Freezing one spin at a time: a lower bound for a C₁₃H₁₃ cation with one hexagon in the Hubbard model

The neutral parent is C₁₃H₁₃, with the SMILES [CH2]C(=C)C=Cc1ccc(C=C)cc1. Its 13 carbons, numbered in that order, have one π orbital each, and the 13 bonds are 1–2–3, 4–5–…–11, 12–13, 2–4, 6–13 and 9–12. The Hamiltonian is H = −t Σ hᵢⱼ + U Σ nᵢ↑nᵢ↓, where hᵢⱼ = Σσ (c†ᵢσ cⱼσ + h.c.) hops along a bond. Here t = 1 and U = 4, so energies are in units of t.

We bound E₀, the lowest energy of this finite lattice model with 12 π electrons, from below using only 13×13 matrices.

Bounds are rounded outwards (lower ones down, upper ones up), unless marked “about”. Gaps and percentages come from the printed numbers.

The Hückel levels are ±2.230, ±1.889, ±1.552, ±1, ±0.906, ±0.478 and 0, so 12 free electrons close a shell below a gap of 0.478. Minimizing the one-body part and the interaction separately gives about −16.11. From above, the best determinant found, with Sᶻ = 1, gives −6.879 and a matrix-product state of bond dimension 200 gives E₀ ≤ −8.542, a correlation energy of 1.663.

Every multiplet has a state with six electrons of each spin. Write H = H↑ + H↓, where H↑ has the up spins' one-body terms and half of the interaction. The down electrons don't move in H↑ (a Falicov–Kimball model), so its minimum is found by freezing them on six atoms, raising those by 2, and filling the lowest six levels. H↓ has the same minimum. There are 1,716 patterns, in 764 symmetry classes, and all were bounded in interval arithmetic in 0.07 s. These are the lowest eight and the highest two. A bond is cut if just one of its ends holds a frozen electron.

frozen on | equivalent patterns | bonds cut | moving electrons there | energy ≥
{1, 3, 4, 8, 10, 12} | 1 | 10 | 0.88 | −4.9744
{1, 3, 4, 6, 8, 12} | 1 | 11 | 0.92 | −4.9285
{1, 3, 4, 6, 8, 10} | 2 | 11 | 0.93 | −4.9176
{1, 3, 7, 9, 11, 13} | 1 | 10 | 0.92 | −4.8930
{1, 3, 4, 6, 8, 11} | 2 | 10 | 0.92 | −4.8779
{1, 3, 4, 7, 9, 11} | 2 | 10 | 0.91 | −4.8749
{1, 3, 6, 8, 10, 12} | 1 | 11 | 0.93 | −4.8721
{1, 3, 4, 8, 11, 12} | 1 | 9 | 0.93 | −4.8622
{4, 5, 6, 7, 8, 9} | 2 | 4 | 1.46 | −3.6600
{6, 7, 8, 9, 12, 13} | 1 | 2 | 1.26 | −3.6221

With {1, 3, 4, 8, 10, 12} frozen, the filled levels are −1.917, −1.161, −1, −0.414, −0.357 and −0.125, and the next is 1.379. Before rounding, the filled levels add up to the table's first energy, so E₀ ≥ 2×(−4.9744) = −9.9488. That closes 81% of the distance from −16.11 to the upper bound and leaves 85% of the correlation energy.

Nothing yet makes the frozen and the moving electrons share one density, as the two spins do at Sᶻ = 0 in any multiplet. Adding Σ wᵢ(nᵢ↑ − nᵢ↓) to H↑ and subtracting it from H↓ leaves H unchanged, and keeps the halves mirror images. A moving electron now pays wᵢ and a frozen one −wᵢ. The table gives mean densities per spin and atom for the pattern above, each rounded on its own, and tuned values of w, with w₁ = 0.

equivalent atoms | frozen | moving | trial state | w
1, 3 | 1 | 0.09 | 0.49 | 0
2 | 0 | 0.76 | 0.47 | 0.19
4 | 1 | 0.16 | 0.45 | 0.1
5 | 0 | 0.77 | 0.44 | 0.12
6 | 0 | 0.48 | 0.44 | 0.18
7, 13 | 0 | 0.74 | 0.46 | 0.13
8, 12 | 1 | 0.18 | 0.47 | 0.13
9 | 0 | 0.76 | 0.44 | 0.17
10 | 1 | 0.19 | 0.47 | 0.13
11 | 0 | 0.87 | 0.47 | 0.06

lowest patterns now | bonds cut | filled levels' sum ≥ | Σw over the pattern | energy ≥
{1, 2, 5, 7, 10, 13} | 10 | −3.9921 | 0.7 | −4.6921
{1, 3, 4, 6, 8, 10} | 11 | −4.1520 | 0.54 | −4.6920
{1, 2, 5, 7, 11, 13} | 9 | −4.0611 | 0.63 | −4.6911
{1, 2, 5, 7, 9, 13} | 11 | −3.9500 | 0.74 | −4.6900
{1, 2, 5, 7, 9, 11} | 10 | −4.0196 | 0.67 | −4.6896
{1, 3, 4, 6, 8, 12} | 11 | −4.1476 | 0.54 | −4.6876

So E₀ ≥ 2×(−4.6921) = −9.3842, and the gap shrinks by 40%, to 51% of the correlation energy. For other U and electron numbers N the same steps give:

U | N | a lowest pattern at w = 0 | bonds cut | E₀ ≥ | with tuned w | E₀ ≤ (determinant)
−4 | 12 | {2, 5, 7, 9, 11, 13} | 13 | −32.600 | −32.389 | −30.029
0.5 | 12 | {1, 3, 4, 8, 10, 12} | 10 | −14.936 | −14.770 | −14.675
2 | 12 | {1, 3, 4, 8, 10, 12} | 10 | −12.230 | −11.776 | −10.571
8 | 12 | {1, 3, 4, 8, 10, 12} | 10 | −7.566 | −6.992 | −4.230
16 | 12 | {1, 3, 4, 8, 10, 12} | 10 | −5.734 | −5.343 | −2.972
4 | 10 | {1, 3, 4, 5, 11} | 5 | −11.810 | −10.717 | −8.253
4 | 14 | {2, 5, 6, 7, 9, 11, 13} | 10 | −5.949 | −5.385 | −2.879